# Superexchange as a rigorous lower bound: 5 electrons in 4 orbitals of the radical CN[NH] with its N3–H8 bond stretched to 1.55 Å

The radical CH₅N₂ (SMILES CN[NH], with its heavy atoms numbered from the left), with its N3–H8 bond stretched from 1.02 to 1.55 Å. Bond lengths in Å: N2–N3 1.33. We keep 5 electrons in 4 atom-centred combinations of ROHF/6-31G orbitals of the doublet, and freeze the other 20. They are 1 = sp(N3→H8), 2 = s(H8), 3 = p(N2), 4 = p(N3). Only the Coulomb integrals (pp|qq) and the larger exchange integrals (pq|pq) are kept, and the mean field of the others is included in h.

H = Σ h_pq E_pq + ½ Σ (pq|rs) (E_pq E_rs − δ_qr E_ps), where E_pq = a†_p↑ a_q↑ + a†_p↓ a_q↓. It is defined by these rounded integrals, in millihartree, with h_pq = h_qp and (pq|rs) = (qp|rs) = (rs|pq). Any others are zero.
h11 = −2272, h22 = −1600, h33 = −1976, h44 = −2171, h12 = −182, h13 = 4, h14 = 7, h23 = 3, h24 = −1, h34 = −132
(11|11) = 776, (11|22) = 371, (11|33) = 332, (11|44) = 648, (22|22) = 691, (22|33) = 216, (22|44) = 310, (33|33) = 686, (33|44) = 333, (44|44) = 695
(14|14) = 47

Proved bounds are rounded outwards, and the gaps between them come from the printed numbers. Means, estimates and other approximate numbers below are rounded one at a time, so a list of them can miss its exact total in the last digit, and one that shows as zero may just be small. The bounds and gains that are used to compare choices come from unrounded coefficients, so a proof with rounded ones can differ from them. Choices that are combined are tuned again together, so their gains do not simply add.

The aim is to bound the lowest energy E of 5 electrons from below, starting from the limit of weak hopping. Write n_p = E_pp, T_pq = E_pq + E_qp and S_p for the spin in orbital p, with numbers in place of subscripts, as in T12.

## Charges, spins and hops

An exchange integral K = (pq|pq) contributes −2K S_p·S_q − ½ K n_p n_q, and also moves a pair between the occupations (n_p, n_q) = (2, 0) and (0, 2) with the amplitude K. Adding K to the energy of each of those two makes that pair hopping a square. Dropping these squares leaves
H ≥ D − 182 T12 + 4 T13 + 7 T14 + 3 T23 − T24 − 132 T34 − 94 S1·S4,
where D depends only on the occupations. It is Σ h_pp n_p, plus (pp|pp) for each doubly occupied orbital, plus ((pp|qq) − ½ K) n_p n_q for each p < q, less K where they hold (2, 0) or (0, 2).

Writing the occupations of orbitals 1 to 4 in a row, D is lowest for 1121, where it is −6241.5. If the hops t T_pq between two singly occupied orbitals lead to occupations that are higher by Δ and Δ′, second-order perturbation theory lowers their singlet by J ≈ 2t²/Δ + 2t²/Δ′. That is Anderson's superexchange, which is an estimate and not a bound.

| hop | t | rise in D | estimated J |
| --- | --- | --- | --- |
| T12 | −182 | 279.5 (to 2021), 445.5 (to 0221) | 385.7 |
| T13 | 4 | 240.5 (to 2111) | none |
| T14 | 7 | 62.5 (to 2120), 65.5 (to 0122) | 3.1 |
| T23 | 3 | 397 (to 1211) | none |
| T24 | −1 | 464.5 (to 1220), 301.5 (to 1022) | 0.0 |
| T34 | −132 | 200.5 (to 1112) | none |

## A trial state

H is small enough to diagonalize numerically, so we use the ground state to choose the total spin and up to six ways to pair the spins. Start from a spin state Φ with the occupations 1121, creating the electrons in the order of their orbitals. A bracket [pq] means that the spins of p and q are ↑↓ − ↓↑, and any other lone spin is up. Then mix in the hops, with amplitudes that are tuned between 0 and twice the estimate −t/Δ, and rounded:
Φ = 5[12] − [14]
X = 0.38 E12 + 0.33 E21 − 0.04 E14 + 0.55 E43
ψ = (1 + X + X²/2) Φ
Summing exactly over its determinants gives, for the main couplings and hops,
⟨S1·S2⟩ ≈ −0.54, ⟨S1·S4⟩ ≈ 0.07
⟨T12⟩ ≈ 1.71, ⟨T34⟩ ≈ 0.77
The hops contribute −413.08 to its energy and the rest of H −6120.48, both rounded up, so E ≤ −6533.5.

## Completing the square on each hop

When orbitals p and q hold two electrons, T_pq connects only their singlet |s⟩ to |20⟩ and |02⟩, each with the amplitude √2. For any α, α′ > 0 take the vectors x = α|20⟩ + √2 t|s⟩ and y = α′|02⟩ + √2 t|s⟩. The nonnegative operator xx†/α + yy†/α′ is then that part of t T_pq, plus α|20⟩⟨20| + α′|02⟩⟨02| + J|s⟩⟨s|. When they hold one or three electrons, T_pq has the eigenvalues ±1, so t T_pq + |t| ≥ 0. Altogether,
t T_pq ≥ −F(n_p, n_q) − J |s⟩⟨s|, with J = 2t²/α + 2t²/α′,
where F(2, 0) = α, F(0, 2) = α′, F = |t| when n_p + n_q is odd, and F = 0 otherwise. On singly occupied orbitals |s⟩⟨s| = ¼ − S_p·S_q.

A larger α gives a smaller J, but it is taken from the energy of the ionic occupations, which mustn't sink below the rest. So α can be about Δ, less |t| for each other hop that the transfer leaves with an odd number of electrons, plus the spin energy that the transfer destroys. Occupations with two transfers limit the sum of two α, and at a fixed sum, Σ t²/α is least with each α in proportion to |t|. These values were tuned numerically, and each J is rounded up. To allow for rounding, the tuning for a proof keeps 1.5 millihartree to spare on all the occupations but those of Φ.

| hop | Σ of the sizes of the other hops at its ends | α | α′ | J |
| --- | --- | --- | --- | --- |
| T12 | 15 | 541 | 468 | 264.1 |
| T13 | 324 | 149 | 154 | 0.5 |
| T14 | 319 | 75 | 7.1 | 15.2 |
| T23 | 319 | 100 | 1.4 | 13.1 |
| T24 | 324 | 150 | 117 | 0.1 |
| T34 | 15 | 141 | 1090 | 279.2 |

A hop that has an odd number of electrons in 1121 itself would lose a whole |t| there. But its two values of F need only have a product of at least t², so move most of the cost to the other side:
T13: F(2, 1) = 100 and F(1, 2) = 0.2
T23: F(2, 1) = 5.4 and F(1, 2) = 1.7
T34: F(1, 2) = 255 and F(2, 1) = 68.4

Now H is at least D − Σ F plus spin terms. These are −J/4 for each hop whose orbitals are both singly occupied, and the Heisenberg model
264.1 S1·S2 + 0.5 S1·S3 − 78.8 S1·S4 + 13.1 S2·S3 + 0.1 S2·S4 + 279.2 S3·S4

## Bounding the spins

In 1121 only orbitals 1, 2 and 4 have spins, so concentrate on the couplings among those, and bound each of the others by itself. Each S_p·S_q lies between −¾ and ¼, which gives about −217.9. But a spin can't satisfy all its couplings at once, so split the model into clusters and bound each whole. Three spins with the couplings a, b and c have their lowest doublet at −(a + b + c)/4 − ½ √(a² + b² + c² − ab − bc − ca), because adding (a + b + c)/4 leaves an operator whose square is constant on doublets.

- 264.1 S1·S2 − 78.8 S1·S4 + 0.1 S2·S4 has a, b, c = 264.1, −78.8, 0.1, so the lowest doublet is near −201.9 and the state with all spins up near 46.4. It is at least −201.9.

With −J/4 for each hop between lone spins, summed and rounded down, the spin terms in 1121 are at least −201.9 − 69.9 = −271.8.

## Checking the occupations

An empty or doubly occupied orbital has no spin, so it drops out of its clusters, and what is left of each is bounded in the same way, rounding down. What remains is a classical problem: to find the lowest total among the 16 ways to occupy the orbitals. The closest contenders are these.

| occupations | D − D(1121) | Σ F | spin terms, at least | total |
| --- | --- | --- | --- | --- |
| 1121 | 0 | 70.3 | −271.8 | −342.1 |
| 2120 | 62.5 | 400.7 | 0 | −338.2 |
| 1112 | 200.5 | 263 | −277.9 | −340.4 |
| 2111 | 240.5 | 289 | −292.5 | −341 |
| 2021 | 279.5 | 618.8 | 0 | −339.3 |
| 0212 | 400.5 | 739.5 | 0 | −339 |
| 2012 | 678.5 | 1016 | 0 | −337.5 |
| 1202 | 1044.5 | 1383 | 0 | −338.5 |
| 2102 | 1086.5 | 1425 | 0 | −338.5 |

The other 7 have totals of at least −280.3. Hence E ≥ −6241.5 − 342.1 = −6583.6.

The lower bound is at most 50.1 below the upper bound. Evaluating each nonnegative part in ψ shows where that slack lies.

| part | slack |
| --- | --- |
| the squares for T12 | 10.3 |
| the squares for T34 | 1.1 |
| the squares for the weaker hops | 26.6 |
| the squares for pair hopping | 1.2 |
| the bounds on the spin terms | 2.5 |
| occupations whose total isn't the lowest | 8.3 |
| rounding of the total and of the rows above | 0.1 |

## Letting α depend on the other orbitals

A transfer can cost much less once other electrons have moved, and a single α has to respect the cheapest case. The least rise in D for each of the main hops between lone spins, first from 1121 and then from any occupations with one electron at each of its ends, is: T12, 279.5 and 200; T14, 62.5 and 3.5; T24, 301.5 and 281.

The other orbitals' occupations commute with T_pq, so its squares may depend on them. When they differ from those in 1121, use other values β and β′ in place of α and α′. The singlet then costs 2t²/β + 2t²/β′, and any excess over J, rounded up, becomes F(1, 1).

With everything optimized again and nothing rounded, the bound would be about −6582.3 without any β. From there, using β for one hop would gain (computed, not proved): T12, 31.6; T14, 2.6; T24, 0.0. Doing it for all of these would gain 32.9. A hop can help with others though not alone, so start from all of them, and leave out each in turn, smallest gain first, if nine tenths of that total remains. Do it for T12.

| hop | α | α′ | J | β, β′ and F(1, 1) |
| --- | --- | --- | --- | --- |
| T12 | 505 | 667 | 230.6 | 711, 435, 14.9 |
| T13 | 385 | 7.6 | 4.3 | none |
| T14 | 67 | 12 | 9.7 | none |
| T23 | 336 | 4.3 | 4.3 | none |
| T24 | 143 | 4.5 | 0.5 | none |
| T34 | 119 | 823 | 335.2 | none |

T13: F(2, 1) = 20 and F(1, 2) = 0.8
T23: F(2, 1) = 9.7 and F(1, 2) = 1
T34: F(1, 2) = 247 and F(2, 1) = 70.6

The clusters become
- 230.6 S1·S2 − 84.3 S1·S4 + 0.5 S2·S4 has a, b, c = 230.6, −84.3, 0.5, so the lowest doublet is near −177.8 and the state with all spins up near 36.7. It is at least −177.9.

With −J/4 for each hop between lone spins, summed and rounded down, the spin terms in 1121 are at least −177.9 − 60.2 = −238.1.

| occupations | D − D(1121) | Σ F | spin terms, at least | total |
| --- | --- | --- | --- | --- |
| 1121 | 0 | 72.4 | −238.1 | −310.5 |
| 2120 | 62.5 | 370 | 0 | −307.5 |
| 1112 | 200.5 | 269.9 | −239.4 | −308.8 |
| 2111 | 240.5 | 209 | −340.1 | −308.6 |
| 2021 | 279.5 | 587.9 | 0 | −308.4 |
| 0212 | 400.5 | 707.7 | 0 | −307.2 |
| 0221 | 445.5 | 753.2 | 0 | −307.7 |
| 2012 | 678.5 | 985.5 | 0 | −307 |
| 1202 | 1044.5 | 1352 | 0 | −307.5 |
| 2102 | 1086.5 | 1394 | 0 | −307.5 |

The other 6 have totals of at least −158.8. Hence E ≥ −6241.5 − 310.5 = −6552.

The lower bound is at most 18.5 below the upper bound. Evaluating each nonnegative part in ψ shows where that slack lies.

| part | slack |
| --- | --- |
| the squares for T12 | 5.5 |
| the squares for T34 | 1.4 |
| the squares for the weaker hops | 7.4 |
| the squares for pair hopping | 1.2 |
| the bounds on the spin terms | 1.9 |
| occupations whose total isn't the lowest | 0.9 |
| rounding of the total and of the rows above | 0.2 |

## Result

So −6552.0 ≤ E ≤ −6533.5 is proved for this Hamiltonian. The window is 18.5 millihartree wide. Diagonalizing in floating point gives E ≈ −6538.5, which isn't part of the proof.

# The same method for the π electrons of the molecule C=C(Cl)C=CC

The molecule C₅H₇Cl (SMILES C=C(Cl)C=CC, with its heavy atoms numbered from the left). Bond lengths in Å: C1–C2, C4–C5 1.33. We keep 6 electrons in 5 atom-centred combinations of RHF/6-31G orbitals, and freeze the other 48. They are 1 = p(C1), 2 = p(C2), 3 = p(Cl), 4 = p(C4), 5 = p(C5). Only the Coulomb integrals (pp|qq) are kept, and the mean field of the others is included in h.

H = Σ h_pq E_pq + ½ Σ (pq|rs) (E_pq E_rs − δ_qr E_ps), where E_pq = a†_p↑ a_q↑ + a†_p↓ a_q↓. It is defined by these rounded integrals, in millihartree, with h_pq = h_qp and (pq|rs) = (qp|rs) = (rs|pq). Any others are zero.
h11 = −1448, h22 = −1831, h33 = −1790, h44 = −1599, h55 = −1354, h12 = −149, h13 = 8, h14 = 10, h15 = 7, h23 = −90, h24 = −129, h25 = 12, h34 = 7, h35 = −9, h45 = −159
(11|11) = 604, (11|22) = 333, (11|33) = 187, (11|44) = 201, (11|55) = 139, (22|22) = 648, (22|33) = 272, (22|44) = 315, (22|55) = 202, (33|33) = 534, (33|44) = 182, (33|55) = 166, (44|44) = 620, (44|55) = 333, (55|55) = 618

The aim is to bound the lowest energy E of 6 electrons from below, starting from the limit of weak hopping.

## Charges, spins and hops

H = D − 149 T12 + 8 T13 + 10 T14 + 7 T15 − 90 T23 − 129 T24 + 12 T25 + 7 T34 − 9 T35 − 159 T45,
where D depends only on the occupations. It is Σ h_pp n_p, plus (pp|pp) for each doubly occupied orbital, plus (pp|qq) n_p n_q for each p < q.

Writing the occupations of orbitals 1 to 5 in a row, D is lowest for 11211, where it is −6141.

| hop | t | rise in D | estimated J |
| --- | --- | --- | --- |
| T12 | −149 | 307 (to 20211), 279 (to 02211) | 303.8 |
| T13 | 8 | 465 (to 21111) | none |
| T14 | 10 | 388 (to 21201), 434 (to 01221) | 1.0 |
| T15 | 7 | 412 (to 21210), 532 (to 01212) | 0.4 |
| T23 | −90 | 388 (to 12111) | none |
| T24 | −129 | 282 (to 12201), 356 (to 10221) | 211.5 |
| T25 | 12 | 357 (to 12210), 505 (to 10212) | 1.4 |
| T34 | 7 | 501 (to 11121) | none |
| T35 | −9 | 553 (to 11112) | none |
| T45 | −159 | 249 (to 11220), 323 (to 11202) | 359.6 |

## A trial state

H is small enough to diagonalize numerically, so we use the ground state to choose the total spin and up to six ways to pair the spins. Start from a spin state Φ with the occupations 11211, creating the electrons in the order of their orbitals. A bracket [pq] means that the spins of p and q are ↑↓ − ↓↑. Then mix in the hops, with amplitudes that are tuned between 0 and twice the estimate −t/Δ, and rounded:
Φ = 5[12][45] − [14][25]
X = 0.36 E12 + 0.37 E21 − 0.03 E13 − 0.05 E14 − 0.03 E15 − 0.03 E51 + 0.23 E23 + 0.3 E24 + 0.27 E42 − 0.05 E52 − 0.03 E43 + 0.01 E53 + 0.42 E45 + 0.34 E54
ψ = (1 + X + X²/2) Φ
Summing exactly over its determinants gives, for the main couplings and hops,
⟨S1·S2⟩ ≈ −0.52, ⟨S2·S4⟩ ≈ −0.10, ⟨S4·S5⟩ ≈ −0.53
⟨T12⟩ ≈ 1.49, ⟨T23⟩ ≈ 0.32, ⟨T24⟩ ≈ 0.55, ⟨T45⟩ ≈ 1.54
The hops contribute −571.78 to its energy and the rest of H −5995.08, both rounded up, so E ≤ −6566.8.

## Completing the square on each hop

These values were tuned numerically, and each J is rounded up.

| hop | Σ of the sizes of the other hops at its ends | α | α′ | J |
| --- | --- | --- | --- | --- |
| T12 | 256 | 377 | 450 | 216.5 |
| T13 | 272 | 145 | 7.3 | 18.5 |
| T14 | 459 | 124 | 138 | 3.1 |
| T15 | 347 | 13 | 16 | 13.7 |
| T23 | 314 | 998 | 42 | 402 |
| T24 | 427 | 259 | 257 | 258.1 |
| T25 | 543 | 168 | 320 | 2.7 |
| T34 | 405 | 3.6 | 290 | 27.6 |
| T35 | 283 | 4.1 | 99 | 41.2 |
| T45 | 174 | 406 | 410 | 247.9 |

A hop that has an odd number of electrons in 11211 itself would lose a whole |t| there. But its two values of F need only have a product of at least t², so move most of the cost to the other side:
T13: F(2, 1) = 48 and F(1, 2) = 1.4
T23: F(2, 1) = 318 and F(1, 2) = 25.5
T34: F(1, 2) = 119 and F(2, 1) = 0.5
T35: F(1, 2) = 31 and F(2, 1) = 2.7

Now H is at least D − Σ F plus spin terms. These are −J/4 for each hop whose orbitals are both singly occupied, and the Heisenberg model
216.5 S1·S2 + 18.5 S1·S3 + 3.1 S1·S4 + 13.7 S1·S5 + 402 S2·S3 + 258.1 S2·S4 + 2.7 S2·S5 + 27.6 S3·S4 + 41.2 S3·S5 + 247.9 S4·S5

## Bounding the spins

In 11211 only orbitals 1, 2, 4 and 5 have spins, so concentrate on the couplings among those, and bound each of the others by itself. Each S_p·S_q lies between −¾ and ¼, which gives about −556.5. But a spin can't satisfy all its couplings at once, so split the model into clusters and bound each whole. The formula for three spins also gives the lowest singlet of four spins, with a, b, c = J12 + J34, J13 + J24, J14 + J23 in terms of their couplings. Every level of four spins that isn't a singlet appears among the four states with one spin down.

- 216.5 S1·S2 + 3.1 S1·S4 + 13.7 S1·S5 + 258.1 S2·S4 + 2.7 S2·S5 + 247.9 S4·S5 has a, b, c = 464.4, 5.8, 271.8, so the lowest singlet is near −384.9, the lowest state with one spin down near −236.6 and the state with all spins up near 185.5. It is at least −385.

With −J/4 for each hop between lone spins, summed and rounded down, the spin terms in 11211 are at least −385 − 185.5 = −570.5.

## Checking the occupations

What remains is a classical problem: to find the lowest total among the 45 ways to occupy the orbitals. The closest contenders are these.

| occupations | D − D(11211) | Σ F | spin terms, at least | total |
| --- | --- | --- | --- | --- |
| 11211 | 0 | 30.1 | −570.5 | −600.6 |
| 02211 | 279 | 618.5 | −248 | −587.5 |
| 21111 | 465 | 214 | −850.5 | −599.5 |
| 11121 | 501 | 417 | −682.5 | −598.5 |
| 20220 | 505 | 1099.1 | 0 | −594.1 |
| 02202 | 551 | 1145.9 | 0 | −594.9 |
| 02220 | 579 | 1173.4 | 0 | −594.4 |
| 12102 | 614 | 1191 | −18.6 | −595.6 |
| 20202 | 681 | 1276.6 | 0 | −595.6 |
| 22002 | 1441 | 2035 | 0 | −594 |

The other 35 have totals of at least −570. Hence E ≥ −6141 − 600.6 = −6741.6.

The lower bound is at most 174.8 below the upper bound.

| part | slack |
| --- | --- |
| the squares for T12 | 21.8 |
| the squares for T23 | 4.5 |
| the squares for T24 | 50.3 |
| the squares for T45 | 26.3 |
| the squares for the weaker hops | 32.0 |
| the bounds on the spin terms | 6.0 |
| occupations whose total isn't the lowest | 33.9 |

## Letting α depend on the other orbitals

The least rise in D for each of the main hops between lone spins, first from 11211 and then from any occupations with one electron at each of its ends, is: T12, 279 and 228; T14, 388 and 176; T15, 412 and 149; T24, 282 and 19; T25, 357 and 145; T45, 249 and 180.

The other orbitals' occupations commute with T_pq, so its squares may depend on them. When they differ from those in 11211, use other values β and β′ in place of α and α′.

With everything optimized again and nothing rounded, the bound would be about −6739.1 without any β. From there, using β for one hop would gain (computed, not proved): T12, 21.4; T14, 0.1; T15, 7.5; T24, 51.3; T25, 0.0; T45, 23.8. Doing it for all of these would gain 54.0. A hop can help with others though not alone, so start from all of them, and leave out each in turn, smallest gain first, if nine tenths of that total remains. Do it for T24.

| hop | α | α′ | J | β, β′ and F(1, 1) |
| --- | --- | --- | --- | --- |
| T12 | 380 | 412 | 224.7 | none |
| T13 | 93 | 6.5 | 21.1 | none |
| T14 | 93 | 143 | 3.6 | none |
| T15 | 18 | 45 | 7.7 | none |
| T23 | 1067 | 66 | 260.7 | none |
| T24 | 479 | 493 | 137 | 174, 201, 219.9 |
| T25 | 178 | 228 | 2.9 | none |
| T34 | 6.5 | 408 | 15.4 | none |
| T35 | 6.1 | 107 | 28.1 | none |
| T45 | 378 | 451 | 245.9 | none |

T13: F(2, 1) = 27 and F(1, 2) = 2.4
T23: F(2, 1) = 308 and F(1, 2) = 26.3
T34: F(1, 2) = 216 and F(2, 1) = 0.3
T35: F(1, 2) = 31 and F(2, 1) = 2.7

The clusters become
- 224.7 S1·S2 + 3.6 S1·S4 + 7.7 S1·S5 + 137 S2·S4 + 2.9 S2·S5 + 245.9 S4·S5 has a, b, c = 470.6, 6.5, 144.7, so the lowest singlet is near −361.8, the lowest state with one spin down near −170.2 and the state with all spins up near 155.5. It is at least −361.9.

With −J/4 for each hop between lone spins, summed and rounded down, the spin terms in 11211 are at least −361.9 − 155.5 = −517.4.

| occupations | D − D(11211) | Σ F | spin terms, at least | total |
| --- | --- | --- | --- | --- |
| 11211 | 0 | 31.7 | −517.4 | −549.1 |
| 11220 | 249 | 570.8 | −224.8 | −546.6 |
| 02211 | 279 | 579.5 | −246 | −546.5 |
| 12201 | 282 | 820.6 | −7.8 | −546.4 |
| 20211 | 307 | 607 | −246 | −546 |
| 11202 | 323 | 644.2 | −224.8 | −546 |
| 10221 | 356 | 894.1 | −7.8 | −545.9 |
| 21111 | 465 | 412.9 | −602.7 | −550.6 |
| 11121 | 501 | 514 | −537.5 | −550.5 |
| 12021 | 1284 | 1822 | −7.8 | −545.8 |

The other 35 have totals of at least −544.6. Hence E ≥ −6141 − 550.6 = −6691.6.

The lower bound is at most 124.8 below the upper bound.

| part | slack |
| --- | --- |
| the squares for T12 | 24.1 |
| the squares for T23 | 6.6 |
| the squares for T24 | 27.1 |
| the squares for T45 | 24.7 |
| the squares for the weaker hops | 30.6 |
| the bounds on the spin terms | 1.6 |
| occupations whose total isn't the lowest | 10.0 |
| rounding of the total and of the rows above | 0.1 |

## Result

So −6691.6 ≤ E ≤ −6566.8 is proved for this Hamiltonian. The window is 124.8 millihartree wide. Diagonalizing in floating point gives E ≈ −6593.3, which isn't part of the proof.